Four particles on a line with contact forces, of masses 2, 3, 2 and 3

In the 1D continuum (ħ = 1), four particles with masses 2, 3, 2 and 3 have
H = p₁²/4 + p₂²/6 + p₃²/4 + p₄²/6 − 2δ(x₁₂) − 2δ(x₁₃) − 3δ(x₁₄) − 3δ(x₂₃) − 2δ(x₂₄) − 3δ(x₃₄).
E is the bottom of the spectrum at zero total momentum, with no exchange symmetry imposed. Here xᵢⱼ = xᵢ − xⱼ.

Final and intermediate bounds are rounded outwards (lower ones down, upper ones up). Percentage gaps come from the printed bounds.

1. Pairs. If the momentum k is conjugate to a separation x, the lowest level of ak² − gδ(x) is −g²/(4a). A sum of such terms is at least the sum of their minima, and repulsions can be dropped. If each particle splits its kinetic energy equally among its pairs, they get a = 5/36, 1/6, 5/36, 5/36, 1/9, 5/36, and E ≥ −(4/(5/36) + 4/(1/6) + 3·9/(5/36) + 4/(1/9))/4 = −70.8.

2. Local energy. The kinks of ψ = exp(−0.2(12|x₁₂| + 10|x₁₃| + 18|x₁₄| + 18|x₂₃| + 15|x₂₄| + 18|x₃₄|)) cancel every δ. With the particles in a given order, ψ decays along each gap at a rate that sums the coefficients across it. Let Q = Σ (change of rate at a particle)²/(its mass). With rates in units of 0.2, Hψ/ψ = −0.02Q. Up to symmetry the orders are
1234: rates 40, 61, 51; Q = 40²/2 + 21²/3 + 10²/2 + 51²/3 = 1864
1243: rates 40, 61, 46; Q = 40²/2 + 21²/3 + 15²/3 + 46²/2 = 2080
1324: rates 40, 66, 51; Q = 40²/2 + 26²/2 + 15²/3 + 51²/3 = 2080
1342: rates 40, 66, 45; Q = 40²/2 + 26²/2 + 21²/3 + 45²/3 = 1960
1423: rates 40, 55, 46; Q = 40²/2 + 15²/3 + 9²/3 + 46²/2 = 1960
1432: rates 40, 55, 45; Q = 40²/2 + 15²/3 + 10²/2 + 45²/3 = 1600
2134: rates 45, 61, 51; Q = 45²/3 + 16²/2 + 10²/2 + 51²/3 = 1720
2143: rates 45, 61, 46; Q = 45²/3 + 16²/2 + 15²/3 + 46²/2 = 1936
2314: rates 45, 55, 51; Q = 45²/3 + 10²/2 + 4²/2 + 51²/3 = 1600
2413: rates 45, 66, 46; Q = 45²/3 + 21²/3 + 20²/2 + 46²/2 = 2080
3124: rates 46, 66, 51; Q = 46²/2 + 20²/2 + 15²/3 + 51²/3 = 2200
3214: rates 46, 55, 51; Q = 46²/2 + 9²/3 + 4²/2 + 51²/3 = 1960
By Barta's inequality the worst order, 3124, gives E ≥ −0.02·2200 = −44.

3. The same ψ as a trial state. An order's weight is its relative multiplicity (1 unless marked) over the product of its rates:
Σ weights = 1/124440 + 1/112240 + 1/134640 + 1/118800 + 1/101200 + 1/99000 + 1/139995 + 1/126270 + 1/126225 + 1/136620 + 1/154836 + 1/129030 ≤ 0.000097286,
Σ weights·Q = 1864/124440 + 2080/112240 + 2080/134640 + 1960/118800 + 1960/101200 + 1600/99000 + 1720/139995 + 1936/126270 + 1600/126225 + 2080/136620 + 2200/154836 + 1960/129030 ≥ 0.18590,
so E ≤ −0.02·0.18590/0.000097286 ≤ −38.21.

Result: −44 ≤ E ≤ −38.21. Relative to the trial state's total binding, 38.21, the gaps are 85.3% (equal shares) and 15.2% (local energy). Orders equivalent to 3124 hold 6.6% of ψ², and those equivalent to 1432, with the largest weight, hold 10.4%.

The same argument bounds each pair of fragments. Their largest Q add up to one of these values, each shown for one split:
234 and 1: 33²/3 + 3²/3 + 36²/2 = 1014
134 and 2: 28²/2 + 8²/2 + 36²/3 = 856
124 and 3: 30²/2 + 3²/3 + 33²/3 = 816
123 and 4: 30²/3 + 2²/2 + 28²/2 = 694
34 and 12: 18²/2 + 18²/3 + 12²/2 + 12²/3 = 390
24 and 13: 15²/3 + 15²/3 + 10²/2 + 10²/2 = 250
23 and 14: 18²/3 + 18²/2 + 18²/2 + 18²/3 = 540
So the break-up threshold is at least −0.02·1014 = −20.28, and the cluster is bound by at least 17.93.

Second case. Four particles with masses 2, 3, 3 and 2 have
H = p₁²/4 + p₂²/6 + p₃²/6 + p₄²/4 − 2δ(x₁₂) − 3δ(x₁₃) − 3δ(x₁₄) − 6δ(x₂₄) − δ(x₃₄).

1. Pairs. If each particle splits its kinetic energy equally among its attractive pairs, they get a = 1/6, 1/6, 1/6, 1/6, 1/6, and E ≥ −(4/(1/6) + 2·9/(1/6) + 36/(1/6) + 1/(1/6))/4 = −88.5.

2. Local energy. The kinks of ψ = exp(−0.6(4|x₁₂| + 6|x₁₃| + 5|x₁₄| + 12|x₂₄| + 2|x₃₄|)) cancel every δ. With rates in units of 0.6, Hψ/ψ = −0.18Q. Up to symmetry the orders are
1234: rates 15, 23, 19; Q = 15²/2 + 8²/3 + 4²/3 + 19²/2 = 959/3
1243: rates 15, 23, 8; Q = 15²/2 + 8²/3 + 15²/2 + 8²/3 = 803/3
1324: rates 15, 11, 19; Q = 15²/2 + 4²/3 + 8²/3 + 19²/2 = 959/3
1342: rates 15, 11, 16; Q = 15²/2 + 4²/3 + 5²/2 + 16²/3 = 647/3
1423: rates 15, 24, 8; Q = 15²/2 + 9²/2 + 16²/3 + 8²/3 = 779/3
1432: rates 15, 24, 16; Q = 15²/2 + 9²/2 + 8²/3 + 16²/3 = 779/3
2134: rates 16, 23, 19; Q = 16²/3 + 7²/2 + 4²/3 + 19²/2 = 887/3
2143: rates 16, 23, 8; Q = 16²/3 + 7²/2 + 15²/2 + 8²/3 = 731/3
2314: rates 16, 24, 19; Q = 16²/3 + 8²/3 + 5²/2 + 19²/2 = 899/3
2413: rates 16, 11, 8; Q = 16²/3 + 5²/2 + 3²/2 + 8²/3 = 371/3
3124: rates 8, 11, 19; Q = 8²/3 + 3²/2 + 8²/3 + 19²/2 = 683/3
3214: rates 8, 24, 19; Q = 8²/3 + 16²/3 + 5²/2 + 19²/2 = 899/3
By Barta's inequality a worst order, 1234, gives E ≥ −0.18·(959/3) = −57.54.

3. The same ψ as a trial state.
Σ weights = 1/6555 + 1/2760 + 1/3135 + 1/2640 + 1/2880 + 1/5760 + 1/6992 + 1/2944 + 1/7296 + 1/1408 + 1/1672 + 1/3648 ≤ 0.0039357,
Σ weights·Q = (959/3)/6555 + (803/3)/2760 + (959/3)/3135 + (647/3)/2640 + (779/3)/2880 + (779/3)/5760 + (887/3)/6992 + (731/3)/2944 + (899/3)/7296 + (371/3)/1408 + (683/3)/1672 + (899/3)/3648 ≥ 0.93691,
so E ≤ −0.18·0.93691/0.0039357 ≤ −42.84.

Result: −57.54 ≤ E ≤ −42.84. Relative to the trial state's total binding, 42.84, the gaps are 107% (equal shares) and 34.3% (local energy). Orders equivalent to 1234 hold 3.9% of ψ², and those equivalent to 2413, with the largest weight, hold 18.0%.

The same argument bounds each pair of fragments. Their largest Q add up to one of these values, each shown for one split:
234 and 1: 12²/3 + 2²/3 + 14²/2 = 442/3
134 and 2: 11²/2 + 4²/3 + 7²/2 = 271/3
124 and 3: 16²/3 + 1²/2 + 17²/2 = 691/3
123 and 4: 10²/2 + 4²/3 + 6²/3 = 202/3
34 and 12: 2²/3 + 2²/2 + 4²/2 + 4²/3 = 50/3
24 and 13: 12²/3 + 12²/2 + 6²/2 + 6²/3 = 150
23 and 14: 5²/2 + 5²/2 = 25
So the break-up threshold is at least −0.18·(691/3) = −41.46, and the cluster is bound by at least 1.38.

Third case. Four particles with masses 3, 3, 2 and 2 have
H = p₁²/6 + p₂²/6 + p₃²/4 + p₄²/4 − δ(x₁₂) − δ(x₁₃) − 3δ(x₁₄) − 6δ(x₂₃) − δ(x₂₄) − δ(x₃₄).

1. Pairs. If each particle splits its kinetic energy equally among its pairs, they get a = 1/9, 5/36, 5/36, 5/36, 5/36, 1/6, and E ≥ −(1/(1/9) + 2/(5/36) + 9/(5/36) + 36/(5/36) + 1/(1/6))/4 = −88.35.

2. Local energy. The kinks of ψ = exp(−0.1(15|x₁₂| + 12|x₁₃| + 36|x₁₄| + 72|x₂₃| + 12|x₂₄| + 10|x₃₄|)) cancel every δ. With rates in units of 0.1, Hψ/ψ = −0.005Q. Up to symmetry the orders are
1234: rates 63, 132, 58; Q = 63²/3 + 69²/3 + 74²/2 + 58²/2 = 7330
1243: rates 63, 132, 94; Q = 63²/3 + 69²/3 + 38²/2 + 94²/2 = 8050
1324: rates 63, 133, 58; Q = 63²/3 + 70²/2 + 75²/3 + 58²/2 = 7330
1342: rates 63, 133, 99; Q = 63²/3 + 70²/2 + 34²/2 + 99²/3 = 7618
1423: rates 63, 49, 94; Q = 63²/3 + 14²/2 + 45²/3 + 94²/2 = 6514
1432: rates 63, 49, 99; Q = 63²/3 + 14²/2 + 50²/2 + 99²/3 = 5938
2134: rates 99, 132, 58; Q = 99²/3 + 33²/3 + 74²/2 + 58²/2 = 8050
2143: rates 99, 132, 94; Q = 99²/3 + 33²/3 + 38²/2 + 94²/2 = 8770
2314: rates 99, 49, 58; Q = 99²/3 + 50²/2 + 9²/3 + 58²/2 = 6226
2413: rates 99, 133, 94; Q = 99²/3 + 34²/2 + 39²/3 + 94²/2 = 8770
3124: rates 94, 133, 58; Q = 94²/2 + 39²/3 + 75²/3 + 58²/2 = 8482
3214: rates 94, 49, 58; Q = 94²/2 + 45²/3 + 9²/3 + 58²/2 = 6802
By Barta's inequality a worst order, 2143, gives E ≥ −0.005·8770 = −43.85.

3. The same ψ as a trial state.
Σ weights = 1/482328 + 1/781704 + 1/485982 + 1/829521 + 1/290178 + 1/305613 + 1/757944 + 1/1228392 + 1/281358 + 1/1237698 + 1/725116 + 1/267148 ≤ 0.000024952,
Σ weights·Q = 7330/482328 + 8050/781704 + 7330/485982 + 7618/829521 + 6514/290178 + 5938/305613 + 8050/757944 + 8770/1228392 + 6226/281358 + 8770/1237698 + 8482/725116 + 6802/267148 ≥ 0.17577,
so E ≤ −0.005·0.17577/0.000024952 ≤ −35.22.

Result: −43.85 ≤ E ≤ −35.22. Relative to the trial state's total binding, 35.22, the gaps are 151% (equal shares) and 24.5% (local energy). Orders equivalent to 2143 hold 3.3% of ψ², and those equivalent to 3214, with the largest weight, hold 15.0%.

The same argument bounds each pair of fragments. Their largest Q add up to one of these values, each shown for one split:
234 and 1: 84²/3 + 2²/2 + 82²/2 = 5716
134 and 2: 48²/3 + 2²/2 + 46²/2 = 1828
124 and 3: 51²/3 + 3²/3 + 48²/2 = 2022
123 and 4: 87²/3 + 3²/3 + 84²/2 = 6054
34 and 12: 10²/2 + 10²/2 + 15²/3 + 15²/3 = 250
24 and 13: 12²/3 + 12²/2 + 12²/3 + 12²/2 = 240
23 and 14: 72²/3 + 72²/2 + 36²/3 + 36²/2 = 5400
So the break-up threshold is at least −0.005·6054 = −30.27, and the cluster is bound by at least 4.95.